Bounding H² instead of H: six Pauli strings on two qubits

Each site has a spin ½ with Pauli matrices X, Y, Z, and a string is a product of these. Enclose the lowest eigenvalue E₀ of
  (a) H = X₁ + 2Z₁ + 2Z₂ − 2X₁X₂ + 2Y₁X₂ + 3Z₁Y₂
  (b) H = −X₁ − 3Z₁ + Z₂ + 3X₁X₂ − Y₁X₂ + 3Z₁Y₂
  (c) H = −X₁ − Z₁ + 2Z₂ + X₁X₂ − 2Y₁X₂ + 2Z₁Y₂
  (d) H = −X₁ − 2Z₁ + 2Z₂ − 3X₁X₂ + 2Y₁X₂ + 3Z₁Y₂

Bounds are rounded outwards (lower ones down, upper ones up). Percentages come from the rounded numbers as printed.

(a) A sum Σ aP of mutually anticommuting strings squares to Σ a², so it is at least −√(Σ a²). Splitting the terms into such groups,
  2Z₁ − 2X₁X₂ + 2Y₁X₂ ≥ −√(4 + 4 + 4) = −2√3
  2Z₂ + 3Z₁Y₂ ≥ −√(4 + 9) = −√13
  X₁ ≥ −1
and E₀ ≥ −1 − 2√3 − √13 ≥ −8.0697.

In H², only commuting pairs leave cross terms:
  2(X₁)(2Z₂) = 4X₁Z₂
  2(X₁)(−2X₁X₂) = −4X₂
  2(2Z₁)(2Z₂) = 8Z₁Z₂
  2(2Z₁)(3Z₁Y₂) = 12Y₂
  2(−2X₁X₂)(3Z₁Y₂) = −12Y₁Z₂
  2(2Y₁X₂)(3Z₁Y₂) = −12X₁Z₂
So H² = 26 − 8X₁Z₂ − 4X₂ + 8Z₁Z₂ + 12Y₂ − 12Y₁Z₂.

Grouping again,
  −4X₂ − 8X₁Z₂ + 8Z₁Z₂ − 12Y₁Z₂ + 12Y₂ ≤ √(16 + 64 + 64 + 144 + 144) = 12√3
Thus H² ≤ 26 + 12√3 and E₀ ≥ −6.84.

For an upper bound, take the state (unnormalized, with Z = 1 on ↑):
  (2 + 2i)|↑↑⟩ + (1 − 2i)|↑↓⟩ + (−1 − 4i)|↓↑⟩ + 7|↓↓⟩ on sites 1 and 2, with ⟨X₁⟩ = −6/79, ⟨Z₁⟩ = −53/79, ⟨Z₂⟩ = −29/79, ⟨X₁X₂⟩ = 42/79, ⟨Y₁X₂⟩ = −40/79, ⟨Z₁Y₂⟩ = −68/79
This gives ⟨H⟩ = −6/79 + 2·(−53/79) + 2·(−29/79) − 2·(42/79) + 2·(−40/79) + 3·(−68/79) = −538/79 ≤ −6.8101.

Hence −6.84 ≤ E₀ ≤ −6.8101, a gap of 0.44% of the trial energy's depth below the spectrum's mean (at 0). Numerically (uncertified) E₀ ≈ −6.8399, so the upper bound has over 99% of the slack.

(b) Grouping the terms,
  −3Z₁ + 3X₁X₂ − Y₁X₂ ≥ −√(9 + 9 + 1) = −√19
  Z₂ + 3Z₁Y₂ ≥ −√(1 + 9) = −√10
  −X₁ ≥ −1
and E₀ ≥ −1 − √10 − √19 ≥ −8.5212.

The cross terms are
  2(−X₁)(Z₂) = −2X₁Z₂
  2(−X₁)(3X₁X₂) = −6X₂
  2(−3Z₁)(Z₂) = −6Z₁Z₂
  2(−3Z₁)(3Z₁Y₂) = −18Y₂
  2(3X₁X₂)(3Z₁Y₂) = 18Y₁Z₂
  2(−Y₁X₂)(3Z₁Y₂) = 6X₁Z₂
So H² = 30 + 4X₁Z₂ − 6X₂ − 6Z₁Z₂ − 18Y₂ + 18Y₁Z₂.

Grouping again,
  −6X₂ + 4X₁Z₂ − 6Z₁Z₂ + 18Y₁Z₂ − 18Y₂ ≤ √(36 + 16 + 36 + 324 + 324) = 4√46
Thus H² ≤ 30 + 4√46 and E₀ ≥ −7.5584.

For an upper bound, take the state:
  (1 − 4i)|↑↑⟩ − 5|↑↓⟩ + (2 − i)|↓↑⟩ + 2i|↓↓⟩ on sites 1 and 2, with ⟨X₁⟩ = 4/17, ⟨Z₁⟩ = 11/17, ⟨Z₂⟩ = −7/51, ⟨X₁X₂⟩ = −12/17, ⟨Y₁X₂⟩ = 14/51, ⟨Z₁Y₂⟩ = −16/17
This gives ⟨H⟩ = −4/17 − 3·(11/17) − 7/51 + 3·(−12/17) − 14/51 + 3·(−16/17) = −128/17 ≤ −7.5294.

Hence −7.5584 ≤ E₀ ≤ −7.5294, a gap of 0.39% of the trial energy's depth below the spectrum's mean (at 0). Numerically E₀ ≈ −7.55839, so the upper bound has over 99% of the slack.

(c) Grouping the terms,
  −X₁ + 2Z₁Y₂ ≥ −√(1 + 4) = −√5
  X₁X₂ − 2Y₁X₂ + 2Z₂ ≥ −√(1 + 4 + 4) = −3
  −Z₁ ≥ −1
and E₀ ≥ −4 − √5 ≥ −6.2361.

The cross terms are
  2(−X₁)(2Z₂) = −4X₁Z₂
  2(−X₁)(X₁X₂) = −2X₂
  2(−Z₁)(2Z₂) = −4Z₁Z₂
  2(−Z₁)(2Z₁Y₂) = −4Y₂
  2(X₁X₂)(2Z₁Y₂) = 4Y₁Z₂
  2(−2Y₁X₂)(2Z₁Y₂) = 8X₁Z₂
So H² = 15 + 4X₁Z₂ − 2X₂ − 4Z₁Z₂ − 4Y₂ + 4Y₁Z₂.

Grouping again,
  −2X₂ + 4X₁Z₂ − 4Z₁Z₂ + 4Y₁Z₂ − 4Y₂ ≤ √(4 + 16 + 16 + 16 + 16) = 2√17
Thus H² ≤ 15 + 2√17 and E₀ ≥ −4.8215.

For an upper bound, take the state:
  (1 − 3i)|↑↑⟩ − 6|↑↓⟩ + (1 − 2i)|↓↑⟩ + (1 + 2i)|↓↓⟩ on sites 1 and 2, with ⟨X₁⟩ = 1/28, ⟨Z₁⟩ = 9/14, ⟨Z₂⟩ = −13/28, ⟨X₁X₂⟩ = −11/28, ⟨Y₁X₂⟩ = 17/28, ⟨Z₁Y₂⟩ = −11/14
This gives ⟨H⟩ = −1/28 − 9/14 + 2·(−13/28) − 11/28 − 2·(17/28) + 2·(−11/14) = −67/14 ≤ −4.7857.

Hence −4.8215 ≤ E₀ ≤ −4.7857, a gap of 0.75% of the trial energy's depth below the spectrum's mean (at 0). Numerically E₀ ≈ −4.8214, so the upper bound has over 99% of the slack.

(d) Grouping the terms,
  −2Z₁ − 3X₁X₂ + 2Y₁X₂ ≥ −√(4 + 9 + 4) = −√17
  2Z₂ + 3Z₁Y₂ ≥ −√(4 + 9) = −√13
  −X₁ ≥ −1
and E₀ ≥ −1 − √13 − √17 ≥ −8.7287.

The cross terms are
  2(−X₁)(2Z₂) = −4X₁Z₂
  2(−X₁)(−3X₁X₂) = 6X₂
  2(−2Z₁)(2Z₂) = −8Z₁Z₂
  2(−2Z₁)(3Z₁Y₂) = −12Y₂
  2(−3X₁X₂)(3Z₁Y₂) = −18Y₁Z₂
  2(2Y₁X₂)(3Z₁Y₂) = −12X₁Z₂
So H² = 31 − 16X₁Z₂ + 6X₂ − 8Z₁Z₂ − 12Y₂ − 18Y₁Z₂.

Grouping again,
  6X₂ − 16X₁Z₂ − 8Z₁Z₂ − 18Y₁Z₂ − 12Y₂ ≤ √(36 + 256 + 64 + 324 + 144) = 2√206
Thus H² ≤ 31 + 2√206 and E₀ ≥ −7.727.

For an upper bound, take the state:
  (1 + 4i)|↑↑⟩ + 7|↑↓⟩ + (2 − 2i)|↓↑⟩ + (3 + 2i)|↓↓⟩ on sites 1 and 2, with ⟨X₁⟩ = 10/29, ⟨Z₁⟩ = 15/29, ⟨Z₂⟩ = −37/87, ⟨X₁X₂⟩ = 50/87, ⟨Y₁X₂⟩ = −16/29, ⟨Z₁Y₂⟩ = −76/87
This gives ⟨H⟩ = −10/29 − 2·(15/29) + 2·(−37/87) − 3·(50/87) + 2·(−16/29) + 3·(−76/87) = −668/87 ≤ −7.6781.

Hence −7.727 ≤ E₀ ≤ −7.6781, a gap of 0.64% of the trial energy's depth below the spectrum's mean (at 0). Numerically E₀ ≈ −7.7269, so the upper bound has over 99% of the slack.